Beyond T2 with three-electron density matrices: bromoborane (H₂BBr) with B–H at 1.4 Å, (8e, 8o)

The model geometry is planar C2v, with these bond lengths in Å: B–Br 1.89; each B–H 1.20. Angle: H1–B–H2 124°. From there B–H1 and B–H2 are set to 1.4 Å, the pieces moving rigidly. H is the Coulomb Hamiltonian of 8 electrons in the 8 natural orbitals of a ¹A₁ CASSCF/cc-pVDZ solution, with 17 inner orbitals (9 a₁, 1 a₂, 3 b₁, 4 b₂) kept full. This finite model is defined by its integrals in double precision, and its lower bounds say nothing about the continuum.

Orbitals (C2v labels; main atomic weights; outer means beyond the valence shells):
1 (b₁): Br 4pπ
2 (a₁): σ(B–Br, B–H); B 2s 45%, H 1s 28%
3 (a₁): σ(B–Br); Br 4p 46%, B 2p 31%
4 (b₂): σ(B–H); H 1s 52%, B 2p 48%
5 (a₁): σ*(B–Br, B–H); H 1s 46%, B 2s 44%
6 (b₂): σ*(B–H); B 2p 47%, H 1s 47%
7 (a₁): σ*(B–Br); B 2p 41%, Br 4p 21%, non-valence 26%
8 (b₁): partly outer

The determinant Φ with occupations |22220000⟩ lies at −2598.2178 hartree. E is H's lowest singlet eigenvalue, in millihartree (mEh) from there, and −E will be called the correlation energy. How much of the gap that the two-electron conditions leave do the four three-electron conditions close, and which of them matter?

Energy bounds are rounded outwards (lower ones down, upper ones up). The gaps and percentages that follow come from the printed numbers, except the last sentence's shares, which are rounded to add up to 100%.

⟨H⟩ is linear in the one- and two-electron density matrices (the moments), so its minimum under conditions that every state obeys is a lower bound, here certified in interval arithmetic. The minimizing moments are called the optimum. With annihilators a, occupations n = a†a and their total N, ⟨B†B⟩ ≥ 0 for any linear combination B of monomials aa (D), a†a† (Q) or a†a (G). For aaa (T1) or a†aa (T2), the three-electron terms cancel in ⟨B†B + BB†⟩ ≥ 0. The moments are spin-invariant, and obey the sum rules ⟨X(N − 8)⟩ = ⟨XS_z⟩ = 0 for X = 1 or a†a.

Full CI (492 ¹A₁ functions) gives a state Ψ with the leading weights |22220000⟩ 0.947, |21211100⟩ 0.0080, |12120011⟩ 0.0053, |22200200⟩ 0.0047, |22202000⟩ 0.0045, |22111100⟩ 0.0041. Ψ proves E ≤ −73.0645 and is numerically exact, so a lower bound's gap to that is its own slack. With two-electron moments alone:
conditions | E ≥ | gap | gap over −E | seconds
DQG | −81.21 | 8.1455 | 11% | 0.2
DQG+T1 | −75.21 | 2.1455 | 2.9% | 0.4
DQG+T1+T2 | −73.2255 | 0.1610 | 0.22% | 2.8

T1 and T2 each ask only that a sum of two squares be positive. With three-electron moments as further unknowns, each square can be held positive alone: ⟨B†B⟩ ≥ 0 for B of type aaa (D3) and a†a†a† (Q3), which add up to T1, and a†aa (E3) and a†a†a (F3), which add up to T2. The sum rules, now also with X = a†a†aa, tie the 56 electron triples to the 28 pairs. The unknowns grow from 352 to 4,488, and the new conditions are matrices of these sizes, by spatial symmetry.
operators | a₁ | a₂ | b₁ | b₂
D3, Q3, spin 1/2 | 52 | 32 | 42 | 42
D3, Q3, spin 3/2 | 12 | 16 | 14 | 14
E3, F3, spin 1/2 | 160 | 96 | 128 | 128
E3, F3, spin 3/2 | 64 | 48 | 56 | 56

Each line below adds some of them to DQG+T1+T2. An eigenvalue is the least value of a condition's mean square over B with coefficients of norm 1, and the last column has those below −10⁻⁵ of the conditions left out, at the optimum found. That optimum is uncertified. Its three-electron moments do not enter ⟨H⟩ and need not be unique, so one violated inequality can sometimes be mended at no cost, even where the whole condition cannot.
added | E ≥ | gap over −E | share of the DQG+T1+T2 gap closed | seconds | eigenvalues
D3 and Q3 | −73.2254 | 0.22% | 0.1% | 138 | E3 −0.0021, F3 −0.0021
E3 | −73.1157 | 0.070% | 68% | 90 | Q3 −0.00032, F3 −0.00063
F3 | −73.1170 | 0.072% | 67% | 99 | D3 −0.0011, E3 −0.0014
E3 and F3 | −73.0783 | 0.019% | 91% | 104 | –
all four | −73.0776 | 0.018% | 92% | 129 | –

With D3 and Q3, the optimum violates E3, for example on orbitals 1 [Br 4pπ], 5 [σ*(B–Br, B–H)], 7 [σ*(B–Br)] and 8 [partly outer]. Take B₁ = a†₁↓a₇↑a₅↑ and B₂ = a†₈↓a₈↑a₁↑.
rounded mean of | Ψ | optimum
B₁†B₁ = (1−n₁↓)n₅↑n₇↑ = n₅↑n₇↑ − n₁↓n₅↑n₇↑ | 0.00006 | 0.00004
B₂†B₂ = n₁↑n₈↑(1−n₈↓) | 0.00007 | 0.00001
B₁†B₂ = a†₅↑a†₇↑a₁↓a†₈↓a₈↑a₁↑ = a†₅↑a†₇↑a†₈↓a₈↑a₁↓a₁↑ | 0.00000 | 0.00009
In the last column the cross term's size exceeds the Cauchy–Schwarz limit √(0.00004×0.00001) = 0.00002. For B = B₁ − B₂, ⟨B†B⟩ = 0.00004 + 0.00001 − 2×0.00009 = −0.00013, against 0.00013 in Ψ. T2 lets this pass, because the optimum's ⟨BB†⟩ is about 0.96, which makes up for it. Imposing this 2×2 block alone gains next to nothing.

With E3, the optimum violates F3, for example on orbitals 2 [σ(B–Br, B–H)], 4 [σ(B–H)] and 6 [σ*(B–H)]. Take B₁ = a†₂↑a†₆↑a₆↓ and B₂ = a†₂↑a†₄↑a₄↓.
rounded mean of | Ψ | optimum
B₁†B₁ = (1−n₂↑)(1−n₆↑)n₆↓ = n₆↓ − n₂↑n₆↓ − n₆↑n₆↓ + n₂↑n₆↑n₆↓ | 0.002564 | 0.002567
B₂†B₂ = (1−n₂↑)(1−n₄↑)n₄↓ | 0.000230 | 0.000129
B₁†B₂ = (1−n₂↑)a†₄↑a†₆↓a₆↑a₄↓ | −0.000659 | −0.000663
In the last column the cross term's size exceeds the Cauchy–Schwarz limit √(0.002567×0.000129) = 0.000575. For B = B₁ + 3B₂, ⟨B†B⟩ = 0.002567 + 9×0.000129 − 6×0.000663 = −0.000250, against 0.000680 in Ψ. T2 lets this pass, because the optimum's ⟨BB†⟩ is about 0.029, which makes up for it. Imposing this 2×2 block alone gains next to nothing.

With F3, the optimum violates E3, for example on orbitals 1 [Br 4pπ], 3 [σ(B–Br)], 5 [σ*(B–Br, B–H)], 6 [σ*(B–H)], 7 [σ*(B–Br)] and 8 [partly outer]. Take B₁ = a†₆↓a₃↑a₁↓, B₂ = a†₆↓a₈↓a₇↑ and B₃ = a†₈↑a₆↑a₅↑.
rounded mean of | Ψ | optimum
B₁†B₁ = n₁↓n₃↑(1−n₆↓) = n₁↓n₃↑ − n₁↓n₃↑n₆↓ | 0.96651 | 0.96642
B₂†B₂ = (1−n₆↓)n₇↑n₈↓ | 0.00178 | 0.00173
B₃†B₃ = n₅↑n₆↑(1−n₈↑) | 0.00041 | 0.00040
B₁†B₂ = (1−n₆↓)a†₁↓a†₃↑a₈↓a₇↑ | 0.03515 | 0.03524
B₁†B₃ = a†₁↓a†₃↑a₆↓a†₈↑a₆↑a₅↑ = −a†₁↓a†₃↑a†₈↑a₆↓a₆↑a₅↑ | 0.00000 | −0.00008
B₂†B₃ = a†₇↑a†₈↓a₆↓a†₈↑a₆↑a₅↑ = a†₇↑a†₈↑a†₈↓a₆↓a₆↑a₅↑ | 0.00000 | −0.00088
For B = B₁ − 18B₂ − 18B₃, the last column gives ⟨B†B⟩ = 0.96642 + 324×0.00173 + 324×0.00040 − 36×0.03524 + 36×0.00008 − 648×0.00088 = −0.17946, against 0.41067 in Ψ. T2 lets this pass, because the optimum's ⟨BB†⟩ is about 7.8, which makes up for it. Imposing this 3×3 block alone gains next to nothing.

The optima can be compared with Ψ. In this selection, n with no arrow counts both spins, and S is an orbital's spin.
rounded mean of | Ψ | all four | DQG+T1+T2 | DQG
n₁ | 1.982 | 1.982 | 1.982 | 1.977
n₂ | 1.974 | 1.974 | 1.974 | 1.968
n₃ | 1.970 | 1.970 | 1.970 | 1.967
n₄ | 1.965 | 1.965 | 1.965 | 1.964
n₅ | 0.036 | 0.036 | 0.037 | 0.038
n₆ | 0.027 | 0.027 | 0.027 | 0.031
n₇ | 0.024 | 0.024 | 0.024 | 0.029
n₈ | 0.021 | 0.021 | 0.022 | 0.026
a†₆↑a†₆↓a₄↓a₄↑ | −0.069 | −0.069 | −0.069 | −0.074
a†₅↑a†₅↓a₄↓a₄↑ | −0.067 | −0.067 | −0.067 | −0.077
a†₈↑a†₈↓a₁↓a₁↑ | −0.060 | −0.060 | −0.060 | −0.063
S₅·S₆ | −0.009 | −0.009 | −0.009 | −0.007
S₁·S₈ | −0.007 | −0.007 | −0.007 | −0.006

So −73.0776 ≤ E ≤ −73.0645. The three-electron conditions divide the gap by about 0.1610/0.0131 = 12, for 46 times the run time. What is left is the sum of the certificate's squares in Ψ. In the one found, before rounding, F3 holds 48%, E3 holds 47%, Q3 holds 3% and the others 2%.